Delsarte–Yudin and Cohn–Woo three-point bounds for 47 axes on ℝP⁸ with the Yukawa repulsion exp(−4r)/r

N = 47 undirected axes in ℝ⁹ act as classical particles. Two at an angle θ have the distance r = sin θ. The energy E sums exp(−4r)/r over all 1081 pairs, and E₀ is its minimum.

Bounds are rounded outwards (lower ones down, upper ones up). The percentages that pairs and triples leave or close come from the printed bounds.

Write exp(−4r)/r as f(t), with t = cos²θ. The zonal polynomials of ℝP⁸ are P₁ = (9t − 1)/8, P₂ = (143t² − 66t + 3)/80, P₃ = (221t³ − 195t² + 39t − 1)/64, P₄ = (969t⁴ − 1292t³ + 510t² − 60t + 1)/128, … By the addition theorem, each structure factor S_k = 1 + (2/47) Σ_pairs P_k(t) is a sum of squares. For h = Σ c_k P_k,
E = 1104.5 c₀ − 23.5 h(1) + Σ_pairs (f − h) + 23.5 Σ_(k≥1) c_k S_k,
so E₀ ≥ 1104.5 c₀ − 23.5 h(1) if h ≤ f and c₁, c₂, … ≥ 0.

Where should h touch f? The uniform moments are ⟨t^j⟩ = 1/9, 1/33, 5/429, … If S₁ to S_m vanished, a particle's 46 partners would have Σ t^j = 47⟨t^j⟩ − 1 = 38/9, 14/33, −194/429, … up to j = m. Rule m, the Gauss or Radau quadrature for these sums, puts w partners at each root t of a polynomial. As f's derivatives are nonnegative, its Hermite interpolant there is an h ≤ f. Each has c_k ≥ 0, and proves E₀ ≥ 23.5 Σ w f. The last column is the rule's own 1 + Σ w P_(m+1)(t), which no real configuration can make negative. All entries are calculated from the unrounded t and w.
m | polynomial | t (w) | f(t) | lower bound | S_(m+1)
1 | 207t − 19 | 0.092 (46) | 0.02319 | 25.072 | −0.066
2 | t(209t − 21) | 0 (3.98), 0.100 (42.02) | 0.01832, 0.02374 | 25.1514 | 1.7
At m = 3, 143t² + 1914t − 177 has a root outside (0, 1). Rule 2 has S₄ = 0.67, S₅ = 1.1, S₆ = 1.0, S₇ = 0.93, S₈ = 1.1, and nothing negative up to k = 14, so by duality those degrees add nothing.

For an explicit h of degree 2, round the nodes to 0, 0.1, 0.1 (doubled where h is tangent). Calculated unrounded and shown to 7 decimals, f's divided differences are
order 0: 0.0183156, 0.0237054, 0.0237054
order 1: 0.0538975, 0.063145
order 2: 0.0924752
h = 0.0183156 + 0.0538975t + 0.0924752t(t − 0.1)
= 0.0183156 + 0.04465t + 0.0924752t²
= 0.026079 + 0.0776274 P₁ + 0.0517344 P₂.
Here f − h = t(t − 0.1)² f⁽³⁾(ξ)/6 ≥ 0, h(1) = 0.1554408 and E₀ ≥ 25.151.

Could real particles follow rule 2? Call its shells A, B. The polynomials ℓ_a = Σ ℓ_ak P_k that are 1 on shell a and 0 on the others are −0.1058 − 8.8466 P₁, 1.1058 + 8.8466 P₁. Sums of their products would be uniform averages, so a pair in shell c, at t, would carry 47 Σ ℓ_ak ℓ_bk P_k(t)/n_k − ℓ_a(1)δ_bc − ℓ_b(1)δ_ac triangles with the other sides a and b, where n_k = 1, 44 counts harmonics. The table uses the unrounded t and ℓ.
ab on c | Gram determinant (best signs) | count
AA on A | 1 | 7.981
AB on A | 0.9 | −5.003
BB on A | 0.799 | 47.024
AA on B | 0.9 | −0.474
AB on B | 0.799 | 4.453
BB on B | 0.762 | 36.569
The count is negative for AB on A and AA on B.

For three distinct particles x, y, z let u = x·y, v = x·z, p = y·z − uv and q = (1 − u²)(1 − v²). The zonal polynomials of the azimuths about x become Q₀ = 1, Q₁ = p, Q₂ = (8p² − q)/7, Q₃ = (10p³ − 3pq)/7, Q₄ = (40p⁴ − 20p²q + q²)/21, Q₅ = (56p⁵ − 40p³q + 5pq²)/21, … Averaged over triples, for i, j of the parity of k, M_k[i, j] = 45⟨u^i v^j Q_k⟩ + ⟨u^(i+j) (1 − u²)^k⟩ is positive semidefinite, by the same addition theorem, and the Gram determinant requires q ≥ p². A semidefinite program adds this up to total degree D, and interval arithmetic verifies its bound (D = 24 lost precision and is left out).
D | moments | nearest shells t (w) with w > 0.06, uncertified | lower bound | seconds
8 | 14 | 0 (3.8), 0.1 (42.1), 0.24 (0.1) | 25.1526 | 0.2
12 | 33 | 0.0003 (0.3), 0.03 (6.4), 0.1 (39.3), 0.2 (0.1) | 25.1558 | 0.3
16 | 63 | 0 (2.6), 0.07 (16.2), 0.11 (27.2) | 25.1562 | 1.5
20 | 107 | 0 (2.6), 0.07 (16.2), 0.11 (27.2) | no gain | 3.0

The best of 1000 numerical descents has, numerically, 6 kinds of site (24 + 9 + 6 + 6 + 1 + 1), with t from 0.01 to 0.266. Its verified energy gives 25.1562 ≤ E₀ ≤ 25.2415. Random positions average 30.348, so the correlation energy (the amount that the upper bound saves) is 5.107. Pairs alone leave 1.8% of the correlation energy. Triples close 1.3% of that at D = 8, 4.9% at D = 12, 5.3% at D = 16 and 5.3% at D = 20, leaving 1.7%.

At D = 12 the gain over pairs (uncertified) falls to 14% without M₁, 29% without M₂ and under 1% without M₃. It stays above 95% without any one of q ≥ p², M₀, M₄ and M₅. These tests don't cover the other constraints. At D = 16, S₁ to S₄ are 0, 0.0011, 1.7, 0.66 in the relaxed optimum (where 0 means under 10⁻⁴) and 0.00089, 0.061, 1.6, 0.71 in the trial. On the trial, the certificate's slack comes from M₄ (35%), M₃ (26%), M₂ (22%), penalized triangles (14%) and smaller terms (3%). No pair's slack can exceed the gap, so interval bounds on it show that a ground state has every r ≥ 0.35.